Low levels of the Haken exciton potential, bounded by tangent power laws

In the continuum in three dimensions, H = −½∇² + V(r) in atomic units, with V(r) = −(1 + 0.25(e^(−0.5r) + e^(−r)))/r. A level (n,ℓ) has n radial nodes and angular momentum ℓ. Bound (0,0), (0,1), (1,0), (1,1), (2,0), (1,2), (2,1), (1,3) and (3,0), with errors relative to each level's binding energy.

Bounds are rounded outwards (lower ones down, upper ones up). Errors and gaps come from the printed numbers.

Here V′ = 1/r² + 0.125(2 + r)e^(−0.5r)/r² + 0.25(1 + r)e^(−r)/r² is positive, and V″ = −2/r³ − 0.0625(8 + 4r + r²)e^(−0.5r)/r³ − 0.25(2 + 2r + r²)e^(−r)/r³. If V is a convex function of h(r), each tangent c + a h lies below V and bounds every level from below, by min–max. Concavity gives upper bounds. Any contact radius t is valid. The tables round the best t, and give the tangent's a and c, the level in the potential a h, and the bound that results. Errors are measured from the middle of the node count's intervals, in the last table.

For h = −1/r, rV″ + 2V′ = −0.0625(e^(−0.5r) + 4e^(−r)) is negative, so V is concave in h. Then a = 1 + 0.125(2 + t)e^(−0.5t) + 0.25(1 + t)e^(−t) and c = 0.125(e^(−0.5t) + 2e^(−t)). The Coulomb levels give E ≤ c − 0.5a²/N², with N = n + ℓ + 1. This is best where t³V′ = t + 0.125t(2 + t)e^(−0.5t) + 0.25t(1 + t)e^(−t) equals N².
level | N | t | a | c | level of a h | upper | error
(0,0) | 1 | 0.69 | 1.45005 | 0.2139 | −1.0513 | −0.837 | 3.0%
(0,1) | 2 | 3.5 | 1.15344 | 0.02927 | −0.16630 | −0.1370 | 5.9%
(1,0) | 2 | 3.5 | 1.1534 | 0.0293 | −0.1663 | −0.137 | 15%
(1,1) | 3 | 8.9 | 1.01625 | 0.00149 | −0.05738 | −0.0558 | 7.8%
(2,0) | 3 | 8.9 | 1.01625 | 0.00149 | −0.05738 | −0.0558 | 14%
(1,2) | 4 | 16 | 1.000755 | 0.000042 | −0.031297 | −0.03125 | 1.7%
(2,1) | 4 | 16 | 1.0008 | 0.00004 | −0.03130 | −0.0312 | 6.2%
(1,3) | 5 | 25 | 1.000013 | 0.0000005 | −0.0200005 | −0.020000 | 0.22%
(3,0) | 4 | 16 | 1.0008 | 0.00004 | −0.03130 | −0.0312 | 11%

For h = −1/r^(3/2), rV″ + 5V′/2 = 0.5/r² − 0.0625(1 + r)(r − 2)e^(−0.5r)/r² − 0.125(1 + 2r)(r − 1)e^(−r)/r² is positive, so V is convex in h. Then a = 2√t/3 + √t (2 + t)e^(−0.5t)/12 + √t (1 + t)e^(−t)/6 and c = −1/(3t) + (t − 1)e^(−0.5t)/(12t) + (2t − 1)e^(−t)/(12t). By scaling, E ≥ c + 0.5ε(2a)⁴, where ε is a node-count bound for −∇² − 1/r^(3/2).
level | ε | t | a | c | level of a h | lower | error
(0,0) | −0.29863 | 0.48 | 0.68026 | −0.7698 | −0.5116 | −1.282 | 49%
(0,1) | −0.0026538 | 2.8 | 1.345 | −0.0975 | −0.0695 | −0.167 | 15%
(1,0) | −0.011156 | 1.58 | 1.1195 | −0.1736 | −0.1402 | −0.314 | 96%
(1,1) | −0.00043492 | 5.9 | 1.7107 | −0.05246 | −0.02980 | −0.0823 | 36%
(2,0) | −0.0014003 | 3.7 | 1.4633 | −0.07696 | −0.05136 | −0.1284 | 99%
(1,2) | −0.000055882 | 12.3 | 2.34704 | −0.02694 | −0.01357 | −0.0406 | 28%
(2,1) | −0.00011355 | 9.6 | 2.0906 | −0.03410 | −0.01735 | −0.0515 | 55%
(1,3) | −0.000012278 | 20 | 2.9818 | −0.01666 | −0.00776 | −0.0245 | 22%
(3,0) | −0.00030303 | 6.8 | 1.806 | −0.04648 | −0.02579 | −0.0723 | 107%

From below, V ≥ −1.5/r gives E ≥ −1.125/N²: −1.125 for (0,0), −0.282 for (0,1), −0.282 for (1,0), −0.1250 for (1,1), −0.1250 for (2,0), −0.0704 for (1,2), −0.0704 for (2,1), −0.0450 for (1,3) and −0.0704 for (3,0).

A validated node count gives the true levels. They are shown with the gap between the best bounds above, the uncertified mean radius, and the local power 1 + rV″/V′ there:
level | E between | envelope gap | ⟨r⟩ | power
(0,0) | −0.8633 and −0.8632 | 33% | 1.05 | −1.10
(0,1) | −0.14559 and −0.14558 | 21% | 4.25 | −1.18
(1,0) | −0.1604 and −0.1603 | 90% | 4.78 | −1.16
(1,1) | −0.06054 and −0.06053 | 44% | 11.4 | −1.03
(2,0) | −0.06467 and −0.06466 | 107% | 11.6 | −1.03
(1,2) | −0.031780 and −0.031779 | 29% | 20.6 | −1.00
(2,1) | −0.03325 and −0.03324 | 61% | 21.6 | −1.00
(1,3) | −0.0200436 and −0.0200435 | 22% | 31.4 | −1.00
(3,0) | −0.03492 and −0.03491 | 112% | 21.5 | −1.00

Of the eight steps between these levels in order of energy, the envelopes prove (0,0) < (1,0), (0,1) < (2,0) and (1,2) < (1,3). Concavity in −1/r itself (Baumgartner–Grosse–Martin) puts (1,0) below (0,1), (2,0) below (1,1), (2,1) below (1,2) and (3,0) below (2,1), in fact by 0.015, 0.0041, 0.0015 and 0.0017.